Slowest relaxation of a stirred mixture of 3 species

N particles react by
2A ⇌ 2C, k = 1 forward, 1 back
A + B ⇌ B + C, k = 1 forward, 1 back
A + C ⇌ 2B, k = 2 forward, 8 back
at rates k·nn′/N, or k·n(n − 1)/N for like reactants. Bound the master equation's least nonzero decay rate Δ, over all compositions, as N → ∞.

All bounds are rounded outwards (lower ones down, upper ones up). The percentage width comes from the printed bounds.

Write dp/dt = −Hp/N. Detailed balance holds at A:B:C = 2:1:2, so H is similar to a sum of positive terms hᵢⱼ, one for each pair of particles. Two particles: H = [[2,−2], [−2,2]] on AA,CC; H = [[1,−1], [−1,1]] on AB,BC; H = [[2,−16], [−2,16]] on AC,BB. So a pair term has norm 18.

Upper bounds. The fractions obey a′ = −2a² − ab − 2ac + 8b² + bc + 2c², b′ = 4ac − 16b², c′ = 2a² + ab − 2ac + 8b² − bc − 2c². Near an equilibrium, linear observables are eigenfunctions up to an error of order 1/√N, so each nonzero eigenvalue x of the linearized dynamics is at least Δ. Its matrix is minus the Jacobian. For example, by composition A:B:C,
2:1:2 has [[13,−16,−5], [−8,32,−8], [−5,−16,13]]/5, x(5x − 18)(x − 8) = 0, so Δ ≤ 18/5.

Lower bounds. H² sums products of pair terms that coincide (≥ 0), share one particle (T) or are disjoint (R ≥ 0). If T + tR ≥ κH for n particles and some fixed t, averaging over the n-subsets of N particles gives T + tR(n − 3)/(N − 3) ≥ κH(N − 2)/(n − 2). For large N the left side is at most H², so Δ ≥ κ/(n − 2). For n = 3, κ is the least generalized eigenvalue away from the zero mode. On the classes of connected states on which H acts:
AAA,AAC,ABB,ACC,BBC,CCC: H = [[6,0,0,−2,0,0], [0,6,−16,0,0,−6], [0,−4,18,0,−2,0], [−6,0,0,6,−16,0], [0,0,−2,−4,18,0], [0,−2,0,0,0,6]], T = [[24,0,0,−16,32,0], [0,32,−96,0,32,−48], [0,−24,100,8,−68,24], [−48,0,32,32,−96,0], [24,8,−68,−24,100,0], [0,−16,32,0,0,24]], κ(κ − 6)(κ³ − 8κ² − 52κ + 256) = 0, κ = −6.394
AAB,ABC,BBB,BCC: H = [[4,−1,0,−2], [−2,4,−48,−2], [0,−2,48,0], [−2,−1,0,4]], T = [[10,−4,48,−6], [−8,76,−1632,−8], [4,−68,1536,4], [−6,−4,48,10]], (3κ − 8)(κ² − 34κ + 60) = 0, κ = 17 − √229
That proves nothing.
For n = 4, t = 1, κ is the least generalized eigenvalue away from the zero mode. On the classes of connected states on which H acts:
the 9 states connected to AAAA: (κ − 8)(7κ² − 171κ + 828)(κ⁵ − 108κ⁴ + 2316κ³ − 7312κ² − 111552κ + 347392) = 0, κ = −6.302
AAAB,AABC,ABBB,ABCC,BBBC,BCCC: H = [[9,−1,0,−2,0,0], [−3,9,−48,−2,0,−6], [0,−4,51,0,−3,0], [−6,−2,0,9,−48,−3], [0,0,−3,−4,51,0], [0,−2,0,−1,0,9]], T + R = [[66,−12,48,−26,96,12], [−36,206,−2016,−20,240,−78], [12,−168,1932,20,−300,24], [−78,−20,240,206,−2016,−36], [24,20,−300,−168,1932,12], [12,−26,96,−12,48,66]], (κ − 4)(3κ² − 128κ + 848)(12κ² − 577κ + 3170) = 0, κ = 4
That proves nothing.

Lower bounds on Δ as n grows. Knabe's version uses only the n-particle gap ε and the pair term's norm, and the other columns are κ/(n − 2):
n | largest matrix | gap ε of H ≥ | Knabe (ε − 18)/(n − 2) | t = 0 | t = 1 | t = 100 | seconds
3 | 6 | 0.523 | none | fails (≈ −6.4) | fails (≈ −6.4) | fails (≈ −6.4) | 0.01
4 | 9 | 1.665 | none | fails (≈ −4.0) | fails (≈ −3.2) | 1.83 | 0.01
5 | 12 | 3.458 | none | fails (≈ −2.8) | fails (≈ −1.6) | 3.38 | 0.02
7 | 20 | 9.022 | none | fails (≈ −1.5) | 0.104 | 3.530 | 0.02
10 | 36 | 22.23 | 0.528 | fails (≈ −0.63) | 1.78 | 3.585 | 0.03
15 | 72 | 50.29 | 2.48 | 0.0809 | 3.577 | 3.5985 | 0.06
25 | 182 | 86.31 | 2.97 | 0.633 | 3.588 | 3.59980 | 0.3

So 3.59980 ≤ Δ ≤ 18/5, a width of 0.0056% of the upper bound. A worst state (uncertified) at n = 25, t = 100 has mean composition 40.4:19.2:40.4%, against 40:20:40% for the best equilibrium above.